Ge–H stretches of dimethylgermane with 3 quanta

In dimethylgermane (SMILES [CH3][GeH2][CH3]), take 2 Ge–H bonds that share their Ge atom, namely those of the GeH₂ group, and no other motion. With Δrᵢ a bond's extension and Morse parameters a = 1.45 Å⁻¹, let xᵢ = aᵢΔrᵢ ∈ ℝ, pᵢ = −i∂/∂xᵢ and yᵢ = 1 − exp(−xᵢ). Masses, angles and B3LYP/def2-SVP force constants, rounded, give in cm⁻¹

H = 35.6(p₁² + p₂²) − 0.29p₁p₂ + 31000(y₁² + y₂²) + 270y₁y₂.

With eigenvalues E₀ ≤ E₁ ≤ … counted by multiplicity, enclose the cluster E₆ to E₉, in which the bonds share 3 quanta. All claims are about this model, not about experiment.

Bounds, including derived ones and the highest Ritz value, are rounded outwards (lower ones down, upper ones up), and the fraction paid for each cross term is rounded up. Percentages come from the printed numbers.

Uncoupled, the Morse levels are 2101.047(v + ½) − 35.6(v + ½)². In products of those states the cluster's diagonal energies are 7959.7 for |30⟩, |03⟩; 8102.8 for |21⟩, |12⟩. Moving one quantum gives elements such as ⟨30|H|21⟩ = 0.5; for harmonic bonds 1 and 2 with a single quantum it would be −0.145·29.51 + 135/29.51 = 0.3, where 29.51 is √(31000/35.6). The eigenvalues of this block are the usual local-mode estimate, and are not bounds.

To count levels, pay for each cross term out of its two squares (2|ab| ≤ a² + b²). That leaves 0.995 of the pᵢ² terms and 0.995 of the yᵢ² terms, so H is at least a sum of Morse oscillators with levels 2090.542(v + ½) − 35.422(v + ½)². It gives E₆ ≥ 7919.3, which is 40.4 too low. But it has just 10 states with at most 3 quanta, and the lowest of the others, |04⟩, proves E₁₀ ≥ 9726.5.

That is 1623 above the highest Ritz value in those 10 products, 8103.33, so Temple's inequality, with that Ritz vector's variance, gives E₉ ≥ 8103.06. For the other levels it would divide by spacings inside the cluster. Lehmann's method needs only the outer gap: if (H − λ)(H − 9726.5) is negative on a j-dimensional space, then E_(10−j) > λ. The table gives the distance between Lehmann's and Ritz's bounds before rounding (but with their floating-point margins), for three levels and for the widest in the cluster, which is also given relative to the cluster's spread of 144.

quanta in the basis | functions | E₀ | E₆ | E₉ | widest | widest/spread | time
≤ 3 | 10 | 4.5×10⁻⁵ | 0.16 | 0.27 | 0.27 | 0.19% | 20 ms
≤ 5 | 21 | 3.3×10⁻⁷ | 0.019 | 0.043 | 0.043 | 0.030% | 30 ms
≤ 7 | 36 | 4.2×10⁻⁸ | 0.00026 | 0.00054 | 0.00054 | 0.00038% | 40 ms
≤ 9 | 55 | 5.3×10⁻⁸ | 6.3×10⁻⁶ | 8.9×10⁻⁶ | 8.9×10⁻⁶ | 6.2×10⁻⁶% | 50 ms

The best enclosures are 2083.30630 ≤ E₀ ≤ 2083.30631 and the following. The last column is the Ritz state's weight on products with all quanta in one bond, uncertified.

level | enclosure | block's eigenvalue | which is | weight
E₆ | [7959.65401, 7959.65403] | 7959.7302 | too high | 1.00
E₇ | [7959.65480, 7959.65482] | 7959.7310 | too high | 1.00
E₈ | [8102.14819, 8102.14821] | 8102.2211 | too high | 1×10⁻⁵
E₉ | [8103.21180, 8103.21182] | 8103.2862 | too high | 1×10⁻⁵

The same calculation encloses the lower clusters. The lowest 2 levels of a cluster span [0.56162, 0.56164] with 1 quantum, [0.014900, 0.014920] with 2 and [0.000770, 0.000810] with 3. So for these Ge–H bonds the span provably shrinks from 1 to 3 quanta.

Gaps and ratios use the printed bounds unless stated. Intermediate decimals and uncertified values are each rounded from full precision.